Frustrating spins 1/2 and 3/2 on a gyroelongated square pyramid

Sites 1, 2, 3, 4 have spin s = 1/2; sites 5…9 have spin s = 3/2. H = Σ J Sᵢ·Sⱼ over 20 bonds:
J = 1 on 1–5, 1–6, 1–9, 2–6, 2–7, 2–9, 3–7, 3–8, 3–9, 4–5, 4–8, 4–9
J = x on 1–2, 1–4, 2–3, 3–4, 5–6, 5–8, 6–7, 7–8
As x rises from 0, bound the first point x* at which the ground state's total spin changes.

Bounds are rounded outwards (lower ones down, upper ones up), and the intercepts and slopes of the states' lines are rounded up. Percentages come from the printed bounds.

Write H = A + xB. For x ≤ 0, Lieb–Mattis applies to the sublattices {1,2,3,4} and {5…9}, of spins 4×1/2 = 2 and 5×3/2 = 15/2, so S = 11/2. Let E be the lowest energy with S = 11/2, and F that of the other 9 sectors. Certified diagonalization (0.2 s) gives, at x = 0:
S | multiplets | energy ≥ | slope ⟨B⟩ ≤
3/2 | 458 | −8.156 | 1.221
5/2 | 512 | −8.802 | 2.219
7/2 | 448 | −9.517 | 4.322
9/2 | 320 | −10.173 | 6.433
11/2 | 187 | −10.885 | 9.592
13/2 | 88 | −6.797 | 9.779
15/2 | 32 | −2.143 | 9.902
17/2 | 8 | 3.113 | 10.001
The 2 sectors left out have energy ≥ −7.461.

Split B into solvable pieces, with S(…) summing spins:
  S(1,3)·S(2,4) ≥ −1×(1 + 1) = −2
  S(5,7)·S(6,8) ≥ −3×(3 + 1) = −12
So B ≥ −2 − 12 = −14. By Weyl, F ≥ −10.173 − 14x while E's state at x = 0 gives E ≤ −10.884 + 9.592x, so x* ≥ 0.711/23.592 ≥ 0.0301.

E and F are concave, so they lie above their chords and below their states' lines ⟨A⟩ + x⟨B⟩. The spin holds while one of E's lines is under F's chords, and has changed once one of F's lines is under E's chords. A coarse scan first finds the spin changed at x = 0.5, so start there.
x = 0.5: E ≥ −6.197 with line −10.718 + 9.043x, and F ≥ −10.906 (S = 1/2) with line −5.982 − 9.846x.
  −10.884 + 9.592x minus F's chord is −0.711 at 0 and 4.818 at 0.5, so x* ≥ 0.5×0.711/5.529 ≥ 0.064.
  S = 9/2's line from x = 0, −10.172 + 6.433x, minus E's chord is 0.713 at 0 and −0.7585 at 0.5, so x* ≤ 0.5×0.713/1.4715 ≤ 0.25.
x = 0.2: E ≥ −8.979 with line −10.868 + 9.449x, and F ≥ −9.136 (S = 9/2) with line −9.859 + 3.618x.
  −10.868 + 9.449x minus F's chord is −0.695 at 0 and 0.1578 at 0.2, so x* ≥ 0.2×0.695/0.8528 ≥ 0.162.
  −9.859 + 3.618x minus E's chord is 1.026 at 0 and −0.1564 at 0.2, so x* ≤ 0.2×1.026/1.1824 ≤ 0.174.
x = 0.17: E ≥ −9.2629 with line −10.8734 + 9.4746x, and F ≥ −9.2447 (S = 9/2) with line −9.8621 + 3.6321x.
  [0, 0.17] is safe: at worst, at 0.17, −9.262 < −9.245.
  −10.8734 + 9.4746x minus F's chord is −0.018018 at 0.17 and 0.15752 at 0.2, so x* ≥ 0.17 + 0.03×0.018018/0.175538 ≥ 0.1730.
  −9.8621 + 3.6321x minus E's chord is 0.018257 at 0.17 and −0.15668 at 0.2, so x* ≤ 0.17 + 0.03×0.018257/0.174937 ≤ 0.1732.

So 0.1730 ≤ x* ≤ 0.1732. The width is 0.12% of the lower end, and Weyl's bound reached 17% of that end. To first order in x, S = 9/2 would cross at (−10.173 + 10.885)/(9.592 − 6.433) ≈ 0.225. Classical spins start to cant near 0.167. Further diagonalization finds a ground state with S = 9/2 at x = 0.174; S = 1/2 at x = 0.5, 1, 1.5 and 2; S = 3/2 at x = 3, 5 and 10.